Bounds on the lowest ²B₂ and ⁴B₂ levels of LiHe₂⁴⁺ (isosceles triangle with apex angle 120°, R = 1 bohr)

Three electrons move in the continuum around fixed nuclei: He(1) and He(2) are each a distance R from Li, at an angle of 120°, where R = 1. In atomic units Ĥ = h₁ + h₂ + h₃ + 1/r₁₂ + 1/r₁₃ + 1/r₂₃, with h = −∇²/2 − 2/r_He(1) − 3/r_Li − 2/r_He(2). Energies omit the nuclear repulsion, 2·6/1 + 4/1.732 ≈ 14.309. The point group is C2v, with He(1) at (0, 0.87, −0.21), Li at (0, 0, 0.29) and He(2) at (0, −0.87, −0.21). In each of the sectors ²B₂ (transforming like y) and ⁴B₂, the levels are E₀ ≤ E₁ ≤ …, with each multiplet counted once. Enclose E₀.

Bounds are rounded outwards (lower ones and ρ down, upper ones up). Percentage gaps come from the printed numbers.

The simplest bound unites the centres. With the hydrogen-like g_A = −∇²/2 − 7/r_A, h = (2/7)g_He(1) + (3/7)g_Li + (2/7)g_He(2), so dropping the repulsion and filling each g's shells gives at least −55.125 for doublets (1s² 2s) and −36.75 for quartets (1s 2s 2p). The states of h below −1.13 are counted by the eigenvalues above 1 of its Birman–Schwinger kernel. Expanding that in 1950 Sturmians, with a bound on the rest, shows that eigenvalue number 31 is at most 0.972, so there are only 30: 13×a₁ + 7×b₂ + 7×b₁ + 3×a₂. Gaussian orbitals |i⟩ approximate those, and 3×b₂ + 5×a₁ + 3×b₁ + a₂ more allow for correlation. Bounds on their residuals prove h ≥ Σ eᵢ|i⟩⟨i| − 1.13(1 − P), where P projects on all 42. These are the main ones used below, with their radius about the centre of charge, their mean inverse distance from each kind of centre (which shows where they sit) and their e:

orbital | √⟨r²⟩ | ⟨1/r_He(1)⟩ | ⟨1/r_Li⟩ | e
1a₁ | 0.617 | 1.09 | 2.90 | −8.625
1b₂ | 1.05 | 1.51 | 1.07 | −5.728
2a₁ | 1.07 | 1.31 | 1.43 | −5.111
1b₁ | 1.19 | 0.81 | 1.06 | −4.018
3a₁ | 1.4 | 0.81 | 1.04 | −3.670
4a₁ | 1.6 | 0.78 | 0.74 | −2.981
2b₂ | 1.6 | 0.77 | 0.80 | −2.804
1a₂ | 1.7 | 0.71 | 0.68 | −2.622
3b₂ | 2.2 | 0.63 | 0.58 | −2.450
5a₁ | 1.9 | 0.60 | 0.69 | −2.389

Without repulsion a configuration has its bare energy, the sum of its e. Bazley's projection restores part of the repulsion: by Cauchy–Schwarz, 1/r₁₂ is at least the operator that is (Q r₁₂ Q)⁻¹ on a set Q of orbital pairs and 0 elsewhere. One use of it is to split Ĥ into pairs, as half the sum of hᵢ + hⱼ + 2/rᵢⱼ. Each term is then above −12.637 (³B₂) as a triplet and −14.276 (¹A₁) as a singlet. That gives (3/4)(−12.637 − 14.276) ≥ −20.185 for doublets, which have on average 3/2 pairs of each kind, and (3/2)(−12.637) ≥ −18.956 for quartets, whose three pairs are all triplets. With the three projected repulsions kept together, a state with an electron outside P is only known to lie above the other two electrons' bound plus that electron's −1.13. That is a ceiling on the bounds, at −15.676 − 1.13 = −16.806 for doublets and −13.475 − 1.13 = −14.605 for quartets. With all pairs in Q, the sectors with the lowest bounds are:

sector | lowest configuration | bare | configurations | E₀ ≥
²B₂ | (1a₁)² 1b₂ | −8.625 − 8.625 − 5.728 = −22.978 | 6170 | −19.584
²A₁ | (1a₁)² 2a₁ | −8.625 − 8.625 − 5.111 = −22.361 | 6626 | −18.933
²B₁ | (1a₁)² 1b₁ | −8.625 − 8.625 − 4.018 = −21.268 | 6170 | −18.016
²A₂ | (1a₁)² 1a₂ | −8.625 − 8.625 − 2.622 = −19.872 | 5716 | −17.109
⁴B₂ | 1a₁ 1b₂ 2a₁ | −8.625 − 5.728 − 5.111 = −19.464 | 2880 | −17.042
⁴A₂ | 1a₁ 1b₂ 1b₁ | −8.625 − 5.728 − 4.018 = −18.371 | 2776 | −15.952
⁴B₁ | 1a₁ 2a₁ 1b₁ | −8.625 − 5.111 − 4.018 = −17.754 | 2880 | −15.349
⁴A₁ | 1a₁ 2a₁ 3a₁ | −8.625 − 5.111 − 3.670 = −17.406 | 2944 | −15.151

The next bare energies in ²B₂ are (1a₁)² 2b₂ at −20.054, (1a₁)² 3b₂ at −19.700 and 1a₁ 1b₂ 2a₁ at −19.464. The next bare energies in ⁴B₂ are 1a₁ 1b₂ 3a₁ at −18.023, 1a₁ 1b₂ 4a₁ at −17.334 and 1a₁ 1b₂ 5a₁ at −16.742. With Q limited to pairs of the lowest orbitals (35 s in all), the ceiling and the first two levels' bounds are:

orbitals | ²B₂ ceiling | E₀ ≥ | E₁ ≥ | ⁴B₂ ceiling | E₀ ≥ | E₁ ≥
2 | −17.025 | −19.945 | −18.700 | −14.867 | −18.671 | −17.230
3 | −16.970 | −19.876 | −18.645 | −14.676 | −17.227 | −17.217
4 | −16.965 | −19.871 | −18.640 | −14.676 | −17.227 | −17.217
6 | −16.937 | −19.827 | −18.612 | −14.664 | −17.207 | −15.924
9 | −16.934 | −19.787 | −17.481 | −14.646 | −17.171 | −15.906
13 | −16.923 | −19.775 | −17.470 | −14.646 | −17.154 | −15.845
30 | −16.906 | −19.745 | −17.304 | −14.637 | −17.132 | −15.809
36 | −16.893 | −19.707 | −17.275 | −14.629 | −17.102 | −15.790
42 | −16.806 | −19.584 | −17.183 | −14.605 | −17.042 | −15.734

For a normalized ψ of K symmetrized correlated Gaussians, λ = ⟨Ĥ⟩ is an upper bound and r = (Ĥ − λ)ψ is the residual. If λ < ρ ≤ E₁, then (Ĥ − E₀)(Ĥ − ρ) ≥ 0, which gives Temple's E₀ ≥ λ − ‖r‖²/(ρ − λ). Even with half its kinetic energy, h is certified to stay above −13.8. So with T the electrons' kinetic energy and any s > 0, Ĥ + c ≥ (T + s)/2 for c = 41.4 + s/2. Dividing the product by Ĥ + c discounts the residual's short wavelengths, and gives the weighted bound E₀ ≥ λ − μ(ρ + c)/(ρ − λ) for a certified μ ≥ 2⟨r|(T + s)⁻¹|r⟩. Both norms are rounded up far enough to cover the rounding of λ.

²B₂ has ρ = −17.183, s = 10 and c = 46.4:

K | λ | ‖r‖² | μ | Temple's bound | weighted bound | seconds
2 | −18.790 | 45.9 | 0.981 | −47.4 | −36.626 | 0.1
4 | −19.173 | 32.1 | 0.369 | −35.4 | −24.591 | 0.3
8 | −19.324 | 24.5 | 0.179 | −30.8 | −21.767 | 0.8
16 | −19.401 | 17.1 | 0.0795 | −27.12 | −20.449 | 1.8
32 | −19.431 | 11.0 | 0.0267 | −24.33 | −19.779 | 5.9
64 | −19.4424 | 5.48 | 0.00710 | −21.87 | −19.5343 | 21
128 | −19.4449 | 3.00 | 0.00167 | −20.78 | −19.4665 | 77

In the last row ρ − λ = 2.2619, so the weighted bound subtracts 0.00167·29.217/2.2619 ≤ 0.0216.

⁴B₂ has ρ = −15.734, s = 10 and c = 46.4:

K | λ | ‖r‖² | μ | Temple's bound | weighted bound | seconds
2 | −16.379 | 41.6 | 0.776 | −80.9 | −53.274 | 0.1
4 | −16.754 | 30.4 | 0.298 | −46.6 | −25.714 | 0.3
8 | −16.901 | 20.2 | 0.135 | −34.3 | −20.449 | 0.7
16 | −16.971 | 13.8 | 0.0538 | −28.2 | −18.305 | 1.9
32 | −16.993 | 10.0 | 0.0174 | −24.94 | −17.417 | 5.5
64 | −17.000 | 4.65 | 0.00464 | −20.68 | −17.113 | 20
128 | −17.0022 | 2.49 | 0.00109 | −18.97 | −17.0286 | 83

In the last row ρ − λ = 1.2682, so the weighted bound subtracts 0.00109·30.666/1.2682 ≤ 0.0264.

Here are the lower bounds together. In brackets is each one's gap to the best upper bound, relative to the ionization energy (the ion's ground energy, from a separate trial function, less this level's upper bound: −15.569 + 19.444 = 3.875 for ²B₂) and the mean electron repulsion (2.359 for ⁴B₂).

method | ²B₂ | ⁴B₂
united centres | −55.125 (921%) | −36.75 (837%)
bare | −22.978 (91%) | −19.464 (104%)
pairs | −20.185 (19%) | −18.956 (83%)
Bazley, 42 orbitals | −19.584 (3.6%) | −17.042 (1.7%)
Temple | −20.78 (34%) | −18.97 (83%)
weighted | −19.4665 (0.56%) | −17.0286 (1.1%)
E₀ ∈ | [−19.4665, −19.4449] | [−17.0286, −17.0022]

⁴B₂ − ²B₂ is in [2.4163, 2.4643], and the first row whose bound on ⁴B₂ proves that order is "pairs". Adding at least 14.309 for the centres puts ²B₂ above −5.158, at least 4.064 above separated ground-state Li⁺ + He⁺ + He²⁺ (at most −(3 − 5/16)² − 2 ≤ −9.222, by a screened 1s² trial function). Adding at least 14.309 for the centres puts ⁴B₂ above −2.720, at least 5.780 above separated ground-state Li²⁺ + He⁺ + He⁺ (−9/2 − 2 − 2 = −8.5). The lowest doublet is ²B₂, as the same methods give ²A₁ ≥ −18.933, ²B₁ ≥ −18.016 and ²A₂ ≥ −17.109. The lowest quartet is ⁴B₂, as the same methods give ⁴A₂ ≥ −15.952, ⁴B₁ ≥ −15.349 and ⁴A₁ ≥ −15.151. The last trial functions have these means, which are not bounds (Σ runs over the electrons or their pairs, and equivalent centres are averaged):

state | kinetic energy | r₁₂ | Σ1/rᵢⱼ | Σ1/r_He(1) | Σ1/r_Li
²B₂ | 10.319 | 1.19 | 3.256 | 3.682 | 6.097
⁴B₂ | 11.416 | 1.49 | 2.359 | 3.820 | 5.165